Frustrating spins 1/2 on a polyhedron of 8 triangles and 6 quadrilaterals

All 12 sites have spin s = 1/2. H = Σ J Sᵢ·Sⱼ over 24 bonds:
J = 1 on 1–6, 2–4, 3–4, 3–6, 3–10, 4–5, 4–11, 5–6, 5–7, 6–9, 7–8, 7–9, 7–11, 9–10, 10–11, 10–12
J = x on 1–2, 1–5, 2–3, 4–10, 6–7, 8–9, 8–12, 11–12
As x rises from 0, bound the first point x* at which the ground state's total spin changes.

Bounds are rounded outwards (lower ones down, upper ones up), and the intercepts and slopes of the states' lines are rounded up. Percentages come from the printed bounds.

Write H = A + xB. For x ≤ 0, Lieb–Mattis applies to the sublattices {1,2,3,5,8,9,11,12} and {4,6,7,10}, of spins 8×1/2 = 4 and 4×1/2 = 2, so S = 2. Let E be the lowest energy with S = 2, and F that of the other 6 sectors. Certified diagonalization (<0.1 s) gives, at x = 0:
S | multiplets | energy ≥ | slope ⟨B⟩ ≤
0 | 132 | −5.063 | −1.068
1 | 297 | −5.360 | 0.111
2 | 275 | −5.760 | 1.670
3 | 154 | −4.174 | 1.733
4 | 54 | −2.097 | 1.749
5 | 11 | 0.677 | 1.878
The one sector left out has energy ≥ 3.999.

Split B into solvable pieces, with S(…) summing spins:
  0.5 S₁·S(2,5) ≥ −0.5×(1/2)×(1 + 1) = −0.5; likewise S₂·S(1,3), S₈·S(9,12) and S₁₂·S(8,11)
  0.5 S₁·S₅ ≥ −0.5×(1/2)×(1/2 + 1) = −0.375; likewise S₂·S₃, S₈·S₉ and S₁₁·S₁₂
  S₄·S₁₀ ≥ −(1/2)×(1/2 + 1) = −0.75; likewise S₆·S₇
Pairs in several pieces get their full J: 2×0.5 = 1 on 1–2, 1–5 (and pairs equivalent by symmetry). So B ≥ −4×0.5 − 4×0.375 − 2×0.75 = −5. By Weyl, F ≥ −5.36 − 5x while E's state at x = 0 gives E ≤ −5.759 + 1.67x, so x* ≥ 0.399/6.67 ≥ 0.0598.

E and F are concave, so they lie above their chords and below their states' lines ⟨A⟩ + x⟨B⟩. The spin holds while one of E's lines is under F's chords, and has changed once one of F's lines is under E's chords. A coarse scan first finds the spin changed at x = 0.5, so start there.
x = 0.5: E ≥ −5.008 with line −5.618 + 1.221x, and F ≥ −5.768 (S = 0) with line −4.906 − 1.723x.
  −5.759 + 1.67x minus F's chord is −0.399 at 0 and 0.844 at 0.5, so x* ≥ 0.5×0.399/1.243 ≥ 0.16.
  −4.906 − 1.723x minus E's chord is 0.854 at 0 and −0.7595 at 0.5, so x* ≤ 0.5×0.854/1.6135 ≤ 0.27.
x = 0.2: E ≥ −5.435 with line −5.747 + 1.566x, and F ≥ −5.357 (S = 1) with line −5.338 − 0.089x.
  [0, 0.2] is safe: at worst, at 0.2, −5.433 < −5.357.
  −5.747 + 1.566x minus F's chord is −0.0768 at 0.2 and 0.804 at 0.5, so x* ≥ 0.2 + 0.3×0.0768/0.8808 ≥ 0.226.
  −5.338 − 0.089x minus E's chord is 0.0792 at 0.2 and −0.3745 at 0.5, so x* ≤ 0.2 + 0.3×0.0792/0.4537 ≤ 0.253.
x = 0.27: E ≥ −5.327 with line −5.7355 + 1.5134x, and F ≥ −5.4043 (S = 0) with line −5.0151 − 1.441x.
  −5.7355 + 1.5134x minus F's chord is −0.07582 at 0.2 and 0.077418 at 0.27, so x* ≥ 0.2 + 0.07×0.07582/0.153238 ≥ 0.2346.
  −5.0151 − 1.441x minus E's chord is 0.1317 at 0.2 and −0.07717 at 0.27, so x* ≤ 0.2 + 0.07×0.1317/0.20887 ≤ 0.2442.
x = 0.24: E ≥ −5.3727 with line −5.7415 + 1.537x, and F ≥ −5.3616 (S = 0) with line −5.0244 − 1.4042x.
  [0.2, 0.24] is safe: at worst, at 0.24, −5.372 < −5.362.
  −5.7415 + 1.537x minus F's chord is −0.01102 at 0.24 and 0.07779 at 0.27, so x* ≥ 0.24 + 0.03×0.01102/0.08881 ≥ 0.2437.
  −5.0244 − 1.4042x minus E's chord is 0.011292 at 0.24 and −0.076534 at 0.27, so x* ≤ 0.24 + 0.03×0.011292/0.087826 ≤ 0.2439.

So 0.2437 ≤ x* ≤ 0.2439. The width is 0.082% of the lower end, and Weyl's bound reached 25% of that end. To first order in x, S = 0 would cross at (−5.063 + 5.76)/(1.67 + 1.068) ≈ 0.255. Classical spins start to cant near 0.209. Further diagonalization finds a ground state with S = 0 at x = 0.245, 0.5, 1, 1.5, 2, 3, 5 and 10.